Sturm sequences for a biaxial spin 6 in a field

A spin 6 has H = D(Sᶻ)² + bSᶻ + g[(S⁺)² + (S⁻)²]/2, in the sector of even Sᶻ. Enclose the two lowest levels E₀ and E₁ for
  (a) D = 2, b = 8, g = 3
  (b) D = 1, b = −3, g = 1
  (c) D = 2, b = 1, g = 1
  (d) D = −1, b = −6, g = 3

Bounds are rounded outwards (lower ones down, upper ones up), and square roots are rounded up. Percentages come from the rounded numbers as printed, and are rounded up.

(a) In the states with Sᶻ = 2k − 6, for k = 0 to 6, H is tridiagonal, and the squared element from k to k + 1 is cₖ = g²(k + 1)(2k + 1)(6 − k)(11 − 2k). The diagonal is d = (24, 0, −8, 0, 24, 64, 120), and c = (594, 2430, 3780, 3780, 2430, 594). With √c ≤ (24.4, 49.3, 61.5, 61.5, 49.3, 24.4), Gershgorin gives E₀ ≥ −123. Gaussian elimination writes H − E as a sum of squares, weighted by the pivots q₀ = d₀ − E and qₖ₊₁ = dₖ₊₁ − E − cₖ/qₖ. By Sylvester's law of inertia, as many are negative as there are levels below E. They are exact fractions, shown rounded:
E | pivots (rounded) | levels below E
−97 | 121.00, 92.09, 62.61, 36.63, 17.80, 24.51, 192.77 | 0
−96 | 120.00, 91.05, 61.31, 34.35, 9.95, −84.26, 223.05 | 1
−38 | 62.00, 28.42, −55.51, 106.10, 26.37, 9.86, 97.78 | 1
−37 | 61.00, 27.26, −60.13, 99.86, 23.15, −3.98, 306.17 | 2
So −97 < E₀ < −96 and −38 < E₁ < −37. E₁ − E₀ is 59 to within 1.7%.

(b) The diagonal is d = (54, 28, 10, 0, −2, 4, 18), and c = (66, 270, 420, 420, 270, 66). With √c ≤ (8.2, 16.5, 20.5, 20.5, 16.5, 8.2), Gershgorin gives E₀ ≥ −41.
E | pivots (rounded) | levels below E
−31.3 | 85.30, 58.53, 36.69, 19.85, 8.14, 2.14, 18.51 | 0
−31.2 | 85.20, 58.43, 36.58, 19.72, 7.90, 1.02, −15.45 | 1
−9.6 | 63.60, 36.56, 12.22, −24.78, 24.55, 2.60, 2.22 | 1
−9.5 | 63.50, 36.46, 12.09, −25.23, 24.15, 2.32, −0.95 | 2
So −31.3 < E₀ < −31.2 and −9.6 < E₁ < −9.5. E₁ − E₀ is 21.7 to within 0.5%.

(c) The diagonal is d = (66, 28, 6, 0, 10, 36, 78), and c = (66, 270, 420, 420, 270, 66). With √c ≤ (8.2, 16.5, 20.5, 20.5, 16.5, 8.2), Gershgorin gives E₀ ≥ −41.
E | pivots (rounded) | levels below E
−28 | 94.00, 55.30, 29.12, 13.58, 7.06, 25.77, 103.44 | 0
−27 | 93.00, 54.29, 28.03, 12.01, 2.04, −69.24, 105.95 | 1
−1 | 67.00, 28.01, −2.64, 160.23, 8.38, 4.78, 65.18 | 1
0 | 66.00, 27.00, −4.00, 105.00, 6.00, −9.00, 85.33 | 2
So −28 < E₀ < −27 and −1 < E₁ < 0. E₁ − E₀ is 27 to within 3.8%.

(d) The diagonal is d = (0, 8, 8, 0, −16, −40, −72), and c = (594, 2430, 3780, 3780, 2430, 594). With √c ≤ (24.4, 49.3, 61.5, 61.5, 49.3, 24.4), Gershgorin gives E₀ ≥ −126.8.
E | pivots (rounded) | levels below E
−112 | 112.00, 114.70, 98.81, 73.75, 44.74, 17.69, 6.42 | 0
−111 | 111.00, 113.65, 97.62, 72.28, 42.70, 14.09, −3.15 | 1
−82 | 82.00, 82.76, 60.64, 19.66, −126.25, 61.25, 0.30 | 1
−81 | 81.00, 81.67, 59.24, 17.20, −154.81, 56.70, −1.48 | 2
So −112 < E₀ < −111 and −82 < E₁ < −81. E₁ − E₀ is 30 to within 3.4%.